Weighted clusters for the spin-1/2 Heisenberg model on an eight-coordinated hexagonal net, J = (1, 1)

Spins 1/2 sit on an infinite eight-coordinated hexagonal net. Its 3D cell has three sites (A1 to A3), and A2(2,1,0) is A2 shifted by (2,1,0) cells. Each cell's twelve bonds form two symmetry classes:
class 1, J₁ = 1: A1–A2, A1–A2(2,1,0), A1–A3(0,0,1), A1–A3(1,−1,1), A2–A3, A2–A3(−1,−2,0) (making separate nets)
class 2, J₂ = 1: A1–A1(0,1,0), A1–A1(1,1,0), A2–A2(1,0,0), A2–A2(0,1,0), A3–A3(1,0,0), A3–A3(1,1,0) (making sheets)
H = Σ J Sᵢ·Sⱼ counts each bond once, with ħ = 1. Bound the ground-state energy per site, e.

Bounds are rounded outwards (lower ones down, upper ones up). Unless stated otherwise, gaps and percentages come from the printed numbers.

Let c₁, c₂ be the means of ⟨S·S⟩ over each class. Then e = 2c₁ + 2c₂. Adding angular momenta shows 4c₁ + 4c₂ ≥ −5/2 on an eight-arm star. Multiplying by 0.5 gives e ≥ −1.2500.

Any state bounds e from above. These repeat a unit along the given cell vectors, perhaps with commuting or disjoint gates on top, so that interval arithmetic can evaluate them on the infinite lattice.
optimized unit | repeated by | e ≤
nine unentangled spins | (1,2,0) (1,1,−1) (1,−1,0) | −0.7198
nine spins with 36 commuting gates exp(−iθSᶻSᶻ), one a bond, in local axes | (1,2,0) (1,1,−1) (1,−1,0) | −0.8554
one 9-site cluster | (1,2,0) (1,1,−1) (1,−1,0) | −0.7709
one 9-site cluster joined by one 4-site, one 3-site and one 2-site gate | (1,2,0) (1,1,−1) (1,−1,0) | −0.8007

For Anderson's cluster bound, spread one cell's total couplings, 6 for c₁ and 6 for c₂, over the matching terms in a cluster, to make an operator W. Averaged over its symmetry copies, ⟨W⟩ = 3e in the ground state, so e ≥ λ/3 for its lowest eigenvalue λ. The weights can be tuned, and other terms added with weights that cancel over equivalent places, since neither changes that average. These are six of 50 clusters tried with tuned weights, each the best trade-off of bound and simplicity in its size range, except IV, picked as a weaker contrast:
I, A1 with five of its eight neighbours: A1, A1(−1,−1,0), A1(0,−1,0), A1(0,1,0), A1(1,1,0), A2
II, A1 with seven of its eight neighbours: A1, A1(−1,−1,0), A1(0,−1,0), A1(0,1,0), A1(1,1,0), A2, A3(0,0,1), A2(2,1,0)
III, A1 with its eight neighbours and two further sites: A1, A1(−1,−1,0), A1(0,−1,0), A1(0,1,0), A1(1,1,0), A2, A3(0,0,1), A2(2,1,0), A1(−1,0,0), A2(1,1,0), A3(1,−1,1)
IV, a square with eight of its 24 neighbours: A1, A2, A2(0,1,0), A1(0,1,0), A1(−1,0,0), A2(1,1,0), A2(1,0,0), A1(−1,−1,0), A2(−1,0,0), A1(1,1,0), A1(−2,−1,0), A2(2,1,0)
V, A1 with its eight neighbours and four further sites: A1, A1(0,1,0), A1(0,−1,0), A1(1,1,0), A1(−1,−1,0), A2, A3(0,0,1), A2(2,1,0), A3(1,−1,1), A2(1,0,0), A2(1,1,0), A3(1,0,1), A3(0,−1,1)
VI, A1 with its eight neighbours and six further sites: A1, A1(0,1,0), A1(0,−1,0), A1(1,1,0), A1(−1,−1,0), A1(1,0,0), A1(−1,0,0), A2, A3(0,0,1), A2(2,1,0), A3(1,−1,1), A2(1,0,0), A2(1,1,0), A3(1,0,1), A3(0,−1,1)

The table has certified lower bounds on e, with the number of free weights in brackets. The gap is from a row's best bound to the best trial state's energy, relative to that energy's magnitude, 0.8554.
cluster | sites | bonds by class | equal weights | tuned weights | added pair terms | added four-site terms | gap | seconds
I | 6 | 1+4 | −1.6931 | −1.6931 (3) | −1.6931 (7) | −1.6931 (16) | 98% | 0.1
II | 8 | 3+4 | −1.2926 | −1.2926 (5) | −1.2926 (17) | −1.2926 (122) | 51% | 0.2
III | 11 | 6+7 | −1.3098 | −1.1992 (11) | −1.0196 (41) | not run | 19% | 2
IV | 12 | 8+12 | −1.3571 | −1.2309 (4) | −1.1998 (9) | −1.1946 (58) | 40% | 2
V | 13 | 8+10 | −1.3795 | −1.1735 (3) | −1.0175 (10) | not run | 19% | 1
VI | 15 | 12+14 | −1.2267 | −1.1381 (5) | −1.0098 (17) | not run | 18% | 13
On VI, tuned weights close 24% of the gap from −1.2267 and added pair terms 35%. The 11 sites of III beat the 12 of IV by 0.175.

Number the sites of VI from 1 to 15. Each row's terms share its weight evenly.
for | terms | equal weight | mean in a ground state of that W | tuned weight
c₁ | 1–8, 1–9, 1–10, 1–11 | 2 | −0.309 | 3.86
c₁ | 2–14, 3–15, 4–13, 5–12 | 2 | −0.457 | 0.95
c₁ | 6–12, 6–14, 7–13, 7–15 | 2 | −0.299 | 1.19
c₂ | 1–2, 1–3, 1–4, 1–5 | 12/7 | −0.159 | 3.32
c₂ | 2–7, 3–6, 4–6, 5–7 | 12/7 | −0.339 | 1
c₂ | 8–12, 9–14, 10–13, 11–15 | 12/7 | −0.291 | 1.14
c₂ | 12–13, 14–15 | 6/7 | −0.229 | 0.54
Equal weights let c₂ be −0.339 on 2–7 but −0.159 on the equivalent 1–2. Tuning gives these two terms the weights 0.25 and 0.83, and both means become −0.257 in a mixture of the tuned W's lowest states. For total Sᶻ = 1/2, 3/2, 5/2, 7/2, 9/2, W's lowest levels are −3.4146, −3.4146, −3.4146, −3.1868, −2.6928, and no other sector goes below the least of them. With these rounded weights, interval Cholesky factorization proves W ≥ −3.4147, so e ≥ −1.1383. The table's −1.1381 comes from a separate certificate, with the weights tuned to seven decimals.

That optimum still tells apart operators that the lattice makes equivalent. Added terms equalize the sets (a), (b) and (c) in turn, each the best of up to four tried, using eight of the twelve further free weights.
set | added terms | mean just before its turn | weight
(a) | S·S on 1–12, 1–13, 1–14, 1–15 | 0.095 | −1.54
(a) | S·S on 2–9, 3–11, 4–10, 5–8 | 0.236 | 1.59
(a) | S·S on 2–13, 3–12, 4–14, 5–15 | 0.021 | −0.2
(a) | S·S on 6–10, 6–11, 7–8, 7–9 | −0.112 | 0.15
(b) | S·S on 2–8, 3–10, 4–11, 5–9 | 0.129 | 0.44
(b) | S·S on 2–10, 3–8, 4–9, 5–11 | 0.145 | 0.66
(b) | S·S on 2–15, 3–14, 4–12, 5–13 | 0.061 | −1.12
(b) | S·S on 6–13, 6–15, 7–12, 7–14 | 0.121 | 0.02
(c) | S·S on 1–6, 1–7 | −0.051 | 0.42
(c) | S·S on 2–4, 3–5 | −0.0003 | 0.26
(c) | S·S on 8–13, 9–15, 10–12, 11–14 | −0.149 | −0.68
The seven earlier weights are now 5.82, 0.16, 0.02, 5.41, 0.17, 0.4, 0.02. With this rounding, W ≥ −3.0362, so e ≥ −1.0121, a gain of 0.1262. With unrounded weights, the three steps bring 79%, 9% and 12% of the gain. The table's −1.0098 comes from a separate certificate, with all 17 free weights tuned to seven decimals.

The best lower bound is the table's entry for VI with added pair terms, whose certificate isn't printed. So −1.0098 ≤ e ≤ −0.8554, which is 0.1356 to 0.2900 below the unentangled state's −0.7198.
uncertified mean | optimum of cluster VI | best trial state | difference × coefficient in e
c₁ | −0.3247 | −0.2795 | 0.0904
c₂ | −0.1801 | −0.1482 | 0.0638
The last column adds up to 0.1542, which differs from cluster VI's gap of 0.1544 owing to rounding.

Retuning cluster V, without added terms, at other values of J₂ gives these bounds, beside its uncertified means:
J₂ | e ≥ | c₁ | c₂
0.25 | −0.8314 | −0.37 | −0.18
0.5 | −0.9304 | −0.36 | −0.21
0.75 | −1.0447 | −0.34 | −0.24
1.25 | −1.3162 | −0.29 | −0.30
1.5 | −1.4711 | −0.26 | −0.32
2 | −1.8065 | −0.21 | −0.35
Used as a trial state at another J₂, the original ground state has energy e + (2c₂)(J₂ − 1), which can't be below that row's bound. Since e ≤ −0.8554, J₂ = 2 gives c₂ ≥ (−1.8065 + 0.8554)/2 ≥ −0.476 and J₂ = 0.25 gives c₂ ≤ (−0.8314 + 0.8554)/(−1.5) ≤ −0.016.